A ground-state bootstrap for a spin-½ chain with XZ and YY terms

Each site n ∈ ℤ has a spin ½, with Pauli matrices Xₙ, Yₙ, Zₙ, and

H = Σₙ [XₙZₙ₊₁ − 0.5 YₙYₙ₊₁].

Without a trial state, bound ⟨YₙYₙ₊₁⟩ and the energy per site, e, in every translation-invariant ground state.

Bounds are rounded outwards (lower ones down, upper ones up). Widths and percentages come from the printed bounds.

A ground state is stationary and no local operator A can lower its energy, so ⟨[H, A]⟩ = 0 and ⟨A†[H, A]⟩ ≥ 0. Here

[H, Xₙ] = 2i(Xₙ₋₁Yₙ + 0.5Yₙ₋₁Zₙ + 0.5ZₙYₙ₊₁),
[H, Yₙ] = 2i(−Xₙ₋₁Xₙ + ZₙZₙ₊₁),
[H, Zₙ] = 2i(−0.5Yₙ₋₁Xₙ − 0.5XₙYₙ₊₁ − YₙZₙ₊₁).

A semidefinite program over locally translation-invariant density matrices on three spins gives only ⟨YₙYₙ₊₁⟩ ≥ −1. Each line adds one equation, or the real part of one inequality, rescaled and with its strings translated to the origin. It was picked for its gain and brevity, from up to 12 violated ones tried at that step. Its value at the previous optimum and the program's new bound follow. Any last steps that gained almost nothing are left out.
- A = Z₂ + iY₁X₂: ⟨2X₁Z₂ − 2Y₁Y₂ + Y₁Y₃⟩ ≤ −1 (was 3.00), and now ⟨YₙYₙ₊₁⟩ ≥ −0.334.
- A = Z₁X₂: ⟨Y₁Y₂⟩ ≥ 0 (was −0.33), and now ⟨YₙYₙ₊₁⟩ ≥ −0.001.

Starting afresh from ⟨YₙYₙ₊₁⟩ ≤ 1:
- A = Y₁ + Y₂ + iX₁X₂: ⟨6X₁Z₂ + Y₁Y₂ + 2Z₁X₂ + 2X₁X₃⟩ ≤ −2 (was 1.00), and now ⟨YₙYₙ₊₁⟩ ≤ 0.920.

Starting afresh from e ≤ 1.001:
- A = Z₁ − 2X₂ + 2iX₁Y₂: ⟨19X₁Z₂ − 13Y₁Y₂ − 8Z₁X₂ + 2Y₁Y₃⟩ ≤ −10 (was 27.33), and now e ≤ −0.227.
- A = Z₁ + 2X₂ − iX₁Y₂: ⟨6X₁Z₂ − 2Y₁Y₂ − Y₁Y₃⟩ ≤ −3 (was −1.05), and now e ≤ −0.366.
- A = X₁Z₂ − 2Z₁X₂: ⟨2X₁Z₂ − 5Y₁Y₂ + 4Y₁Y₃⟩ ≤ 0 (was 2.48), and now e ≤ −0.461.

The state may be averaged over complex conjugation and over the Pauli strings that commute with H, which settles many equations. With the remaining ones that fit the window (for single strings A within it), and the inequalities of all A on k adjacent spins, the bounds are as follows. Widths are those of e, relative to the estimate |e| ≈ 0.88834 from the trial state below.

spins | k | equations | ⟨YₙYₙ₊₁⟩ | e | width / |e| | time
3 | 2 | 0 | −0.001 to 0.889 | −1.001 to −0.499 | 57% | 0.06 s
4 | 3 | 6 | 0.272 to 0.724 | −1.001 to −0.730 | 31% | 0.1 s
5 | 4 | 18 | 0.433 to 0.658 | −0.935 to −0.803 | 15% | 2 s
6 | 4 | 96 | 0.459 to 0.656 | −0.935 to −0.827 | 12% | 5 s

A matrix-product state of bond dimension 32 has ⟨YₙYₙ₊₁⟩ = 0.5924 and proves e ≤ −0.88834. On six spins:

conditions | ⟨YₙYₙ₊₁⟩
equations only | −0.848 to 0.848
equations, k = 1 | −0.405 to 0.848
equations, k = 2 | −0.001 to 0.737
equations, k = 3 | 0.389 to 0.661
equations, k = 4 | 0.459 to 0.656
e ≤ −0.88834 only | 0.443 to 0.793
equations, k = 4, e ≤ −0.88834 | 0.497 to 0.643

The interval from commutators, of width 0.197, is 1.8 times narrower than the one from the trial energy, of width 0.350. On six spins positivity alone gives e ≥ −0.935, and commutators add nothing to these digits. Without a trial state, the best bounds are 0.459 ≤ ⟨YₙYₙ₊₁⟩ ≤ 0.656 and −0.935 ≤ e ≤ −0.827. They come from the first table's row for six spins. The programs' certificates are not printed.